Ground-state energy of soft matter in 8 dimensions with the flat-topped repulsion exp(−(r/1.3)⁸)

Identical classical particles lie in 8 dimensions at mean density 1, with the pair energy v(r) = exp(−(r/1.3)⁸). They may coincide. Bound e₀, the infimum of the energy per particle e over all periodic configurations, with any cell and any number of particles in it.

Bounds are rounded outwards (lower ones down, upper ones up). Unless stated otherwise, gaps come from the printed bounds, and shares of the gap are rounded so that they add up.

Poisson summation gives, for any smooth and rapidly falling radial h,
e = [ĥ(0) − h(0)]/2 + ½ Σ n (v − h)(r) + ½ Σ m ĥ(k),
where n is the mean number of partners at distance r, m ≥ 0 is the Bragg intensity at |k| > 0 (1 for each reciprocal vector of a lattice), and transforms use exp(−2πik·x). The first term is Cohn and Kumar's bound if h ≤ v and ĥ ≥ 0. Numerically v̂(0) = 33.11, and v̂ dips to −0.33 at k = 1.05, so h = v isn't allowed. The E₈ crystal has its first Bragg shell at 1.414, and putting that at the dip would take (1.414/1.05)⁸ = 11 particles per site.

The best trial crystal from a wider scan, and four of its rivals, with each pair on a site costing v(0) = 1. Both v and e use the unrounded r, and e covers all shells, with the tail bounded.
crystal | per site | first three r (n) on other sites | v(r) | e, at most
E₈ | 4 | 1.682 (960), 2.378 (8640), 2.913 (26880) | 0.000391, <10⁻¹², <10⁻¹² | 1.6879
E₈ | 3 | 1.622 (720), 2.294 (6480), 2.81 (20160) | 0.00278, <10⁻¹², <10⁻¹² | 2.002
E₈ | 5 | 1.729 (1200), 2.446 (10800), 2.995 (33600) | 5.51×10⁻⁵, <10⁻¹², <10⁻¹² | 2.034
E₈ | 6 | 1.769 (1440), 2.502 (12960), 3.064 (40320) | 7.74×10⁻⁶, <10⁻¹², <10⁻¹² | 2.506
E₈ | 7 | 1.804 (1680), 2.551 (15120), 3.124 (47040) | 1.09×10⁻⁶, <10⁻¹², <10⁻¹² | 3.01
Thick alternating slabs of two crystals do better: E₈ with 4 per site (volume 0.97 per particle, e ≤ 1.737743) and E₈ with 3 per site (volume 1.2 per particle, e ≤ 1.308804). The lever rule gives them 20/23 and 3/23 of the particles, so e₀ ≤ 1.6818.

A certificate of degree 3. With x = 0.8πr² and y = πk²/0.8, the transform takes x, x², x³ times e⁻ˣ to 4 − y, 20 − 10y + y², 120 − 90y + 18y² − y³ times 0.8^(−4) e⁻ʸ. So
h = (0.99 + 0.0526x + 0.139x² − 0.0221x³) e⁻ˣ has
ĥ = 0.8^(−4) (1.3284 + 0.5464y − 0.2588y² + 0.0221y³) e⁻ʸ.
Interval arithmetic proves h ≤ v and ĥ ≥ 0. It's nearly tight at r = 0 (v = 1.000, h = 0.9900), r = 1.69 (v = 0.0002866, h = 0.0002715) and k = 1.29 (ĥ = 5.2×10⁻⁵). With ĥ(0) = 3.2432 it gives e₀ ≥ 1.12.

Higher degrees, verified in the same way, with the best of five widths. Gaps are relative to the upper bound. The shells (uncertified) are the first with a weight over 0.001 in the relaxed optimum, the cheapest n, m ≥ 0 that obey Poisson's formula to that degree. No configuration need have them.
degree | x/πr² | r (n) | k (m) | lower bound | gap | seconds (for that width)
3 | 0.8 | 0 (1.96), 1.688 (1130) | 1.286 (379) | 1.155 | 31% | 0.04
7 | 0.8 | 0 (2.56), 1.675 (965), 2.479 (1.65×10⁴) | 1.219 (269), 1.784 (3878) | 1.522 | 9.5% | 0.06
15 | 1 | 0 (2.72), 1.668 (901), 2.368 (8604) | 1.201 (242), 1.703 (2275) | 1.6527 | 1.7% | 0.09
27 | 0.8 | 0 (2.73), 1.667 (896), 2.359 (8085) | 1.199 (240), 1.697 (2165) | 1.6621 | 1.2% | 0.2
41 | 1 | 0 (2.73), 1.667 (896), 2.358 (8067) | 1.199 (240), 1.696 (2160) | 1.6624 | 1.2% | 0.3
So 1.6624 ≤ e₀ ≤ 1.6818.

The gap, from unrounded values, shell by shell in the best trial state (within a slab, m is multiplied by its density):
crystal, per site | shell | n or m | share of gap
E₈, 4 | r = 0 | 3 | under 0.1%
E₈, 4 | r = 1.675 | 960 | 29.7%
E₈, 4 | k = 1.194 | 247 | 4.0%
E₈, 4 | k = 1.688 | 2227 | 1.4%
E₈, 3 | r = 0 | 2 | under 0.1%
E₈, 3 | r = 1.66 | 720 | 3.7%
E₈, 3 | k = 1.205 | 200 | 0.4%
E₈, 3 | k = 1.704 | 1800 | 0.1%
The density difference between the slabs, which is intensity near k = 0, supplies 57.6%. Farther shells supply 3.1%.

The last h also proves e₀ ≥ 2.1624ρ − 0.5 at every density ρ. If no two particles are closer than r₀, h ≤ v is only needed beyond it, and degree 41 gives e ≥ 1.6689 for r₀ = 0.05 and e ≥ 1.6888 for r₀ = 0.1. So no configuration that keeps all particles 0.1 apart can reach e₀.